Ground-state energy in 12 dimensions of matter with the exponential repulsion exp(−9r)

Identical classical particles lie in 12 dimensions at mean density 1, with the pair energy v(r) = exp(−9r). Bound e₀, the infimum of the energy per particle e over all periodic configurations, with any cell and any number of particles in it.

Bounds are rounded outwards (lower ones down, upper ones up). Gaps come from the printed bounds.

The potential is a mixture of Gaussians, v = ∫ exp(−τr²) dμ with dμ = 4.5 exp(−20.25/τ) dτ/√(πτ³). Each is positive and has a positive transform, so it contributes at least the larger of 0 and [(π/τ)⁶ − 1]/2. So split v at τ = π into the narrow part s and the wide part w, with ŵ(k) = ∫₀^π (π/τ)⁶ exp(−π²k²/τ) dμ. Poisson summation gives
e = b + ½ Σ n s(r) + ½ Σ m ŵ(k),
where n is the mean number of partners at distance r, m ≥ 0 is the Bragg intensity at |k| > 0 (1 for each reciprocal vector of a lattice), and transforms use exp(−2πik·x). Both sums are nonnegative, as in Onsager's argument, so e₀ ≥ b = [ŵ(0) − w(0)]/2 ≈ (0.001033168 − 0.000330069)/2, which rounds down to 0.00035154.

Crystals, with both sums taken over all shells and their tails bounded:
crystal | first two r (n) | ½ Σ n s | first two k (m) | ½ Σ m ŵ | e, at most
Coxeter–Todd | 1.52 (756), 1.861 (4032) | 0.00017046 | 1.52 (756), 1.861 (4032) | 0.00007758 | 0.0005996
D₁₂⁺ | 1.414 (264), 1.732 (2048) | 0.0002184 | 1.414 (264), 1.732 (2048) | 0.0000920 | 0.0006620
D₁₂ | 1.335 (264), 1.888 (7944) | 0.0004508 | 1.059 (24), 1.498 (264) | 0.0001992 | 0.0010016
D₁₂* | 1.059 (24), 1.498 (264) | 0.0007766 | 1.335 (264), 1.888 (7944) | 0.0001661 | 0.0012943
ℤ¹² | 1 (24), 1.414 (264) | 0.0014361 | 1 (24), 1.414 (264) | 0.0003319 | 0.0021196

The sums can't both be small. For any radial Schwartz function g, Σ n g(r) − Σ m ĝ(k) = ĝ(0) − g(0), so g ≤ s and ĝ ≥ −ŵ give Cohn and Kumar's bound e₀ ≥ b + [ĝ(0) − g(0)]/2. One shell, the same in r and k, satisfies this identity for every cubic in x = πr² times e⁻ˣ if x² − 12x + 28 = 0 and n = m = eˣ/((1/3)x − 1). The larger root is x = 8.828, so r = 1.6764 and n = 3513. A cubic can thus gain at most (3513/2)(6.410×10⁻⁸ + 3.260×10⁻⁸), which rounds up to 0.000170. With x = πr² and y = πk², the transform takes x, x², x³ times e⁻ˣ to 6 − y, 42 − 14y + y², 336 − 168y + 24y² − y³ times e⁻ʸ. So
g = (−2.351×10⁻⁵ + (1.728×10⁻⁵)x + (2.126×10⁻⁵)x² − (1.963×10⁻⁶)x³) e⁻ˣ has
ĝ = (0.000313522 + (1.4864×10⁻⁵)y − (2.5852×10⁻⁵)y² + (1.963×10⁻⁶)y³) e⁻ʸ.
Interval arithmetic proves both inequalities for this pair, which gains 0.000168516: e₀ ≥ 0.000520.

Optimized polynomials, verified in the same way. Gaps are relative to the correlation energy, 0.0005327, by which the upper bound undercuts the 0.0011323 of uncorrelated particles. The shells (uncertified) are the first with a weight over 0.001 in the relaxed optimum, the cheapest n, m ≥ 0 that obey Poisson's formula to that degree. No configuration need have them.
degree | r (n) | k (m) | lower bound | gap | seconds
3 | 1.676 (3513) | 1.676 (3513) | 0.0005214 | 15% | 0.06
7 | 1.612 (1930), 2.229 (6.98×10⁴) | 1.611 (1930), 2.229 (6.98×10⁴) | 0.0005555 | 8.3% | 0.09
11 | 1.595 (1646), 2.153 (3.92×10⁴) | 1.595 (1646), 2.153 (3.92×10⁴) | 0.0005639 | 6.7% | 0.1
19 | 1.589 (1551), 2.123 (3.07×10⁴) | 1.589 (1551), 2.123 (3.07×10⁴) | 0.0005669 | 6.1% | 0.1
31 | 1.588 (1540), 2.119 (29684) | 1.588 (1540), 2.119 (29684) | 0.0005672 | 6.1% | 0.3
So 0.0005672 ≤ e₀ ≤ 0.0005996.

On the Coxeter–Todd crystal, the slack n (s − g)/2 or m (ŵ + ĝ)/2 of the last g is shared as 22.7% at r = 1.52, 29.1% at r = 1.861, 0.4% at r = 2.149, 16.2% at k = 1.52, 25.1% at k = 1.861, 0.3% at k = 2.149 and 6.2% farther out.